Quenched free energy of a disordered hard-core gas on a ladder

No two neighbouring sites of an infinite two-leg ladder may both be occupied. A step adds a rung, with weight u for a particle on the first leg, v for one on the second, or w if it is empty. Steps are independently of type A with (u, v) = (5, 1) or B with (u, v) = (1, 5), equally likely, and w = 1 throughout. Bound γ = lim ⟨ln Z⟩/N = −βf per step.

Bounds are rounded outwards (lower ones down, upper ones up), as are the least and greatest ratios below. Gaps come from the printed numbers.

The state is the last rung, 00, 10 or 01. From the old state (row) to the new (column), the transfer matrices are A = [1 5 1; 1 0 1; 1 5 0] and B = [1 1 5; 1 0 5; 1 1 0].

By Jensen, averaging Z itself bounds γ from above: (1/2)A + (1/2)B = [1 3 3; 1 0 3; 1 3 0] has the characteristic polynomial λ³ − λ² − 15λ − 9 and top eigenvalue 2 + √7 ≈ 4.6458, so γ ≤ 1.5360. Multiplying each type's matrix by some c > 0 only adds ⟨ln c⟩ to γ, but can improve this annealed bound (Morita). Here that gains nothing. Such weights on runs of 2, 3 and 4 steps give 1.5189, 1.5156 and 1.51466. From below, ln Z is convex in the entries' logarithms, so each entry may be replaced by its geometric mean: [1 2.236 2.236; 1 0 2.236; 1 2.236 0] has eigenvalue 3.8212, and γ ≥ 1.3405.

End the product of matrices with the column e = (3, 1, 1), which doesn't change γ. A step M after the k steps W multiplies Z by a weighted mean of the ratios of WMe's components to We's, whatever came earlier. So the mean logarithms of the least and greatest ratio bound γ.
k = 0: Ae = (9, 4, 8): 3 to 8; Be = (9, 8, 4): 3 to 8. So ln 3 ≤ γ ≤ ln 8, or 1.098 ≤ γ ≤ 2.080.
k = 1: AAe = (37, 17, 29): 29/8 to 17/4; ABe = (53, 13, 49): 13/4 to 49/8; BAe = (53, 49, 13): 13/4 to 49/8; BBe = (37, 29, 17): 29/8 to 17/4. So (1/2) ln(29/8) + (1/2) ln(13/4) ≤ γ ≤ (1/2) ln(17/4) + (1/2) ln(49/8), or 1.233 ≤ γ ≤ 1.630.
k = 2: AAAe = (151, 66, 122): 66/17 to 122/29; AABe = (167, 102, 118): 118/29 to 6; ABAe = (311, 66, 298): 66/13 to 298/49; ABBe = (199, 54, 182): 26/7 to 54/13; BAAe = (199, 182, 54): 26/7 to 54/13; BABe = (311, 298, 66): 66/13 to 298/49; BBAe = (167, 118, 102): 118/29 to 6; BBBe = (151, 122, 66): 66/17 to 122/29. So 1.424 ≤ γ ≤ 1.615.
k = 3: AAAAe = (603, 273, 481): 481/122 to 91/22; AAABe = (795, 285, 677): 95/22 to 677/122; AABAe = (939, 609, 641): 641/118 to 203/34; AABBe = (651, 381, 469): 127/34 to 469/118; ABAAe = (1163, 253, 1109): 3.721 to 23/6; ABABe = (1867, 377, 1801): 377/66 to 6.044; ABBAe = (859, 269, 757): 757/182 to 269/54; ABBBe = (827, 217, 761): 217/54 to 761/182; BAAAe = (827, 761, 217): 217/54 to 761/182; BAABe = (859, 757, 269): 757/182 to 269/54; BABAe = (1867, 1801, 377): 377/66 to 6.044; BABBe = (1163, 1109, 253): 3.721 to 23/6; BBAAe = (651, 469, 381): 127/34 to 469/118; BBABe = (939, 641, 609): 641/118 to 203/34; BBBAe = (795, 677, 285): 95/22 to 677/122; BBBBe = (603, 481, 273): 481/122 to 91/22. The unrounded ratios give 1.464 ≤ γ ≤ 1.560.

Gaps are relative to the plain annealed bound's excess over the last row's midpoint, 0.0217.
k | sequences | γ ≥ | γ ≤ | gap | time
3 | 16 | 1.464 | 1.560 | 442% | <0.01 s
4 | 32 | 1.490 | 1.538 | 221% | <0.01 s
5 | 64 | 1.502 | 1.526 | 111% | <0.01 s
6 | 128 | 1.508 | 1.521 | 60% | <0.01 s
7 | 256 | 1.5114 | 1.5172 | 27% | <0.01 s
8 | 512 | 1.5129 | 1.5158 | 13% | <0.01 s
10 | 2,048 | 1.51398 | 1.51468 | 3.2% | 0.01 s
12 | 8,192 | 1.51424 | 1.51442 | 0.83% | 0.05 s
14 | 32,768 | 1.514309 | 1.514351 | 0.19% | 0.2 s
16 | 131,072 | 1.514324 | 1.514336 | 0.055% | 0.8 s
18 | 524,288 | 1.5143286 | 1.5143312 | 0.012% | 3 s

The periodic chain AB = [7 2 30; 2 2 5; 6 1 30] grows at 1.7974 per step, above γ. Long pure stretches, with eigenvalues 4.0340 and 4.0340, give 1.3948, below γ.